Ground state of 8 particles with the logarithmic repulsion −ln r in a 2D Mexican-hat trap

8 identical classical particles move in 2 dimensions, each with the energy U = ρ⁴/4 − ρ²/2 at distance ρ from the centre. Each of the 28 pairs adds v = −ln r, with r the straight-line distance. Enclose the lowest energy E₀ over all configurations.

Bounds are rounded outwards (lower ones down, upper ones up). Gaps come from the printed bounds.

The tangent in r² at r = 2.36 gives v ≥ −0.35867 − 0.089774r² (rounded outwards). As Σ_pairs r² ≤ 8 Σρ², each particle is left with U − 0.718192ρ² ≥ −1.484, and E₀ ≥ −21.92. A regular 8-gon at ρ = 1.56 has the distances 1.194, 2.206, 2.883, 3.12. Unrounded, they give v = −0.17728582, −0.79125941, −1.0586594, −1.1378330, with U = 0.26380224, so E₀ ≤ −18.65855.

The best of 600 numerical descents (8 mirror lines), with its particles grouped by ρ, and with distances and energies from the unrounded positions:
particles | ρ | azimuths φ (°) | nearest r | ΣU | Σv within
8 | 1.561 | 0 45 90 135 180 225 270 315 | 1.195 | 2.12702 | −20.78559
The total, verified and rounded up, gives E₀ ≤ −18.65857.

Let K(x, x′) = Σ_m K_m(ρ, ρ′) cos m(φ − φ′). If each K_m is a positive semidefinite form in a few functions of ρ, then Σ_ij K, with i = j included, is a sum of squares. Subtracting it and sharing the one-body terms among the pairs gives E₀ ≥ 28 min [v − 2K(x, x′) + W(x) + W(x′)] with W = [U − K(x, x)]/7. With functions adapted to the trial configuration above, a semidefinite program picks K at sampled positions, and the minimum is then bounded rigorously on small cells, and far out by the growth of U. Its dual, the relaxed optimum, is a pair distribution that no configuration need have. The table gives its (uncertified) particle count and mean ρ. Gaps are relative to 8a|v′(a)| = 8.00, with a = 1.19 the median nearest distance.
functions for m = 0, 1, … | relaxed optimum | lower bound | gap | seconds
2 1 1 | 8 at 1.56 | −19.88 | 15% | 6.4
3 2 1 1 | 8 at 1.56 | −19.109 | 5.6% | 7.3
4 3 2 2 1 1 1 | 8 at 1.56 | −18.65948 | 0.011% | 8.6

A harmonic costs nothing on a thin ring where its own sum vanishes. On the trial's largest row, the unrounded angles give Σ_ij cos m(φ − φ′) = 0 for m = 1 to 6. Most of the best kernel's gap of 0.00091 is lost in passing from sampled positions to whole cells.

In all, −18.65948 ≤ E₀ ≤ −18.65857, a gap of 0.011% against the tangent's 41%.